A Delsarte–Yudin test of 14 mutually unbiased bases in dimension 13 as a ground state of 1/r⁶ on ℂP¹²

N = 182 pure states of a system with 13 levels act as classical particles. Unit vectors x and y have the distance r = √(1 − |⟨x,y⟩|²). The energy E sums 1/r⁶ over all 16471 pairs, and E₀ is its minimum. The candidate is all 14 mutually unbiased bases that are known to exist here.

Bounds are rounded outwards (lower ones down, upper ones up).

A vector is orthogonal to the 12 others of its basis, and has squared overlap 1/13 with the 169 in other bases.

With t = |⟨x,y⟩|², a pair has f(t) = 1/(1 − t)³. The zonal polynomials of ℂP¹² are P₁ = (13t − 1)/12, P₂ = (105t² − 28t + 1)/78, P₃ = (680t³ − 360t² + 45t − 1)/364, … Decimals are calculated from unrounded values, and then rounded.
t | partners n | f | P₁ | P₂ | P₃
0 | 12 | 1 | −1/12 | 1/78 | −1/364
1/13 | 169 | 2197/1728 | 0 | −15/2197 | 352/199927
So E/N = ½ Σ n f = 392029/3456. The candidate's structure factors S_k = 1 + Σ n P_k are S₁ = 0, S₂ = 0, S₃ = 1496/1183, so it's a 2-design. Any configuration's S_k are sums of squares, and for h = Σ c_k P_k,
2E/N = 182c₀ − h(1) + Σ n (f − h) + Σ_(k≥1) c_k S_k.
A bound needs h ≤ f and c₁, c₂, … ≥ 0.

Equality needs h to touch f at each of the candidate's values of t, tangentially except at 0. That takes degree 2, which the design's strength covers. The divided differences of f at 0, 1/13, 1/13 are
order 0: 1, 2197/1728, 2197/1728
order 1: 6097/1728, 28561/6912
order 2: 18083/2304
Newton's products expand as
t = 1/13 + (12/13) P₁
t(t − 1/13) = 6/1183 + (148/845) P₁ + (26/35) P₂
So h = 31721/24192 + (13339/2880) P₁ + (235079/40320) P₂. The slack f − h = (169/6912)t(t − 1/13)²(521 − 794t + 321t²)/(1 − t)³ is nonnegative on [0, 1).

Hence E₀/N ≥ (182c₀ − h(1))/2 = (182 × 31721/24192 − 2543/216)/2. Both slack sums vanish exactly on the candidate, so it is a ground state, and 113.43431 ≤ E₀/N ≤ 113.43432. Newton's products have no negative coefficient on P₁, P₂, …, so the proof works for every f with nonnegative derivatives: the candidate is universally optimal in Cohn and Kumar's sense.

Lower degrees give 113.17 (degree 1, contacts at 0.072).